20 free fermions in a floor plan of six rectangles

A · · ·
B · · ·
C D E F

The lettered columns are 1, 2, 1 and 1 wide, and the rows, from the top, 1, 1 and 3 high. Spinless fermions fill the lowest 20 levels λₙ of the continuum −∇² in their union, which has hard walls. Bound each level and the total energy. Which particle numbers close a shell?

Bounds, including those on the gaps between levels, are rounded outwards (lower ones down, upper ones up). Gaps and percentages come from the printed bounds.

With area 17, the Li–Yau bound on the sum is 2π×20²/17 ≥ 147.8. Cutting the region into rectangles, and freeing each side that isn't entirely wall, lowers every level. A rectangle's levels are π² times the sum of (half-waves/length)² along x and y:

piece | size | hard on | levels/π²
AB | 1×2 | left, right, top | 1 + (1/4)² = 17/16; 1 + (3/4)² = 25/16; too high: 1 + (5/4)² = 41/16
C | 1×3 | left, bottom | (1/2)² + (1/6)² = 5/18; (1/2)² + (1/2)² = 1/2; (1/2)² + (5/6)² = 17/18; (1/2)² + (7/6)² = 29/18; too high: (3/2)² + (1/6)² = 41/18
DEF | 4×3 | right, bottom, top | (1/8)² + (1/3)² = 73/576; (3/8)² + (1/3)² = 145/576; (1/8)² + (2/3)² = 265/576; (5/8)² + (1/3)² = 289/576; (3/8)² + (2/3)² = 337/576; (5/8)² + (2/3)² = 481/576; (7/8)² + (1/3)² = 505/576; (1/8)² + 1 = 65/64; (3/8)² + 1 = 73/64; (7/8)² + (2/3)² = 697/576; (9/8)² + (1/3)² = 793/576; (5/8)² + 1 = 89/64; (9/8)² + (2/3)² = 985/576; (7/8)² + 1 = 113/64; too high: (1/8)² + (4/3)² = 1033/576

Hard partitions raise every level:

piece | size | levels/π²
AB | 1×2 | 1 + (1/2)² = 5/4; 1 + 1 = 2; too high: 1 + (3/2)² = 13/4
CDEF | 5×3 | (1/5)² + (1/3)² = 34/225; (2/5)² + (1/3)² = 61/225; (3/5)² + (1/3)² = 106/225; (1/5)² + (2/3)² = 109/225; (2/5)² + (2/3)² = 136/225; (4/5)² + (1/3)² = 169/225; (3/5)² + (2/3)² = 181/225; (1/5)² + 1 = 26/25; (4/5)² + (2/3)² = 244/225; 1 + (1/3)² = 10/9; (2/5)² + 1 = 29/25; (3/5)² + 1 = 34/25; 1 + (2/3)² = 13/9; (6/5)² + (1/3)² = 349/225; (4/5)² + 1 = 41/25; (1/5)² + (4/3)² = 409/225; (6/5)² + (2/3)² = 424/225; (2/5)² + (4/3)² = 436/225; 1 + 1 = 2; too high: (7/5)² + (1/3)² = 466/225

Crouzeix–Raviart levels μₙ on triangles of diameter at most h give 1/λₙ ≤ 1/μₙ + (0.1893h)² (Liu). This proves λ₂₄ ≥ 22.5, which lets the Lehmann–Goerisch method turn 23 piecewise polynomial Ritz functions into lower bounds. Level by level, there are four lower bounds and two upper ones:

n | ≥ cut | ≥ enclosing 5×5 box | ≥ Liu | ≥ Lehmann | ≤ Ritz | ≤ partitioned
1 | 1.25 | 0.78 | 1.48 | 1.48627 | 1.48628 | 1.50
2 | 2.48 | 1.97 | 2.65 | 2.65739 | 2.65740 | 2.68
3 | 2.74 | 1.97 | 4.58 | 4.60651 | 4.60652 | 4.65
4 | 4.54 | 3.15 | 4.73 | 4.76054 | 4.76055 | 4.79
5 | 4.93 | 3.94 | 5.83 | 5.86929 | 5.86931 | 5.97
6 | 4.95 | 3.94 | 7.28 | 7.34123 | 7.34125 | 7.42
7 | 5.77 | 5.13 | 7.70 | 7.76677 | 7.76678 | 7.94
8 | 8.24 | 5.13 | 9.76 | 9.87608 | 9.87612 | 10.27
9 | 8.65 | 6.71 | 10.28 | 10.38701 | 10.38703 | 10.71
10 | 9.32 | 6.71 | 10.80 | 10.90731 | 10.90734 | 10.97
11 | 10.02 | 7.10 | 11.02 | 11.13607 | 11.13611 | 11.45
12 | 10.48 | 7.89 | 11.63 | 11.75579 | 11.75584 | 12.34
13 | 11.25 | 7.89 | 12.96 | 13.12628 | 13.12637 | 13.43
14 | 11.94 | 9.86 | 13.92 | 14.09157 | 14.09162 | 14.26
15 | 13.58 | 9.86 | 14.95 | 15.15792 | 15.15803 | 15.31
16 | 13.72 | 10.26 | 15.23 | 15.45676 | 15.45698 | 16.19
17 | 15.42 | 10.26 | 16.61 | 16.86523 | 16.86560 | 17.95
18 | 15.90 | 11.44 | 17.69 | 17.99027 | 17.99128 | 18.60
19 | 16.87 | 11.44 | 18.31 | 18.62424 | 18.62594 | 19.13
20 | 17.42 | 12.63 | 18.82 | 19.15515 | 19.15671 | 19.74

Below, bracketing sums the cut and partitioned columns, and the finer Liu row and the last row sum theirs. The other rows are separate runs. Rows with a polynomial degree use Lehmann–Goerisch and Ritz, on meshes that are plain or graded towards the re-entrant corners. Liu's totals are compared with the last upper bound.

method | size | total ≥ | total ≤ | gap/upper | time
bracketing | 3 and 2 pieces | 189 | 226 | 16% | –
Liu, h = 0.53 | 494 edges | 182.8 | – | 17% | 50 ms
Liu, h = 0.13 | 8168 edges | 216.2 | – | 1.3% | 1.1 s
degree 2 | 151 functions | no bound, as Ritz value 23 is 23.08 | 229.7 | – | 10 ms
degree 3 | 355 functions | 215.6 | 220.1 | 2.0% | 40 ms
degree 3, graded | 475 functions | 216.0 | 219.9 | 1.8% | 40 ms
degree 5, graded | 1701 functions | 219.0176 | 219.0231 | 0.0025% | 90 ms

With λ₂₁ ≥ 19.73716, the lower bounds' mean spacing is 0.913. The widest proved gaps follow seven particles (at least 2.10, or 2.3 spacings), two particles (at least 1.94, or 2.1 spacings) and five particles (at least 1.47, or 1.6 spacings). Even the narrowest, after three particles, is at least 0.15, so all 20 levels are simple.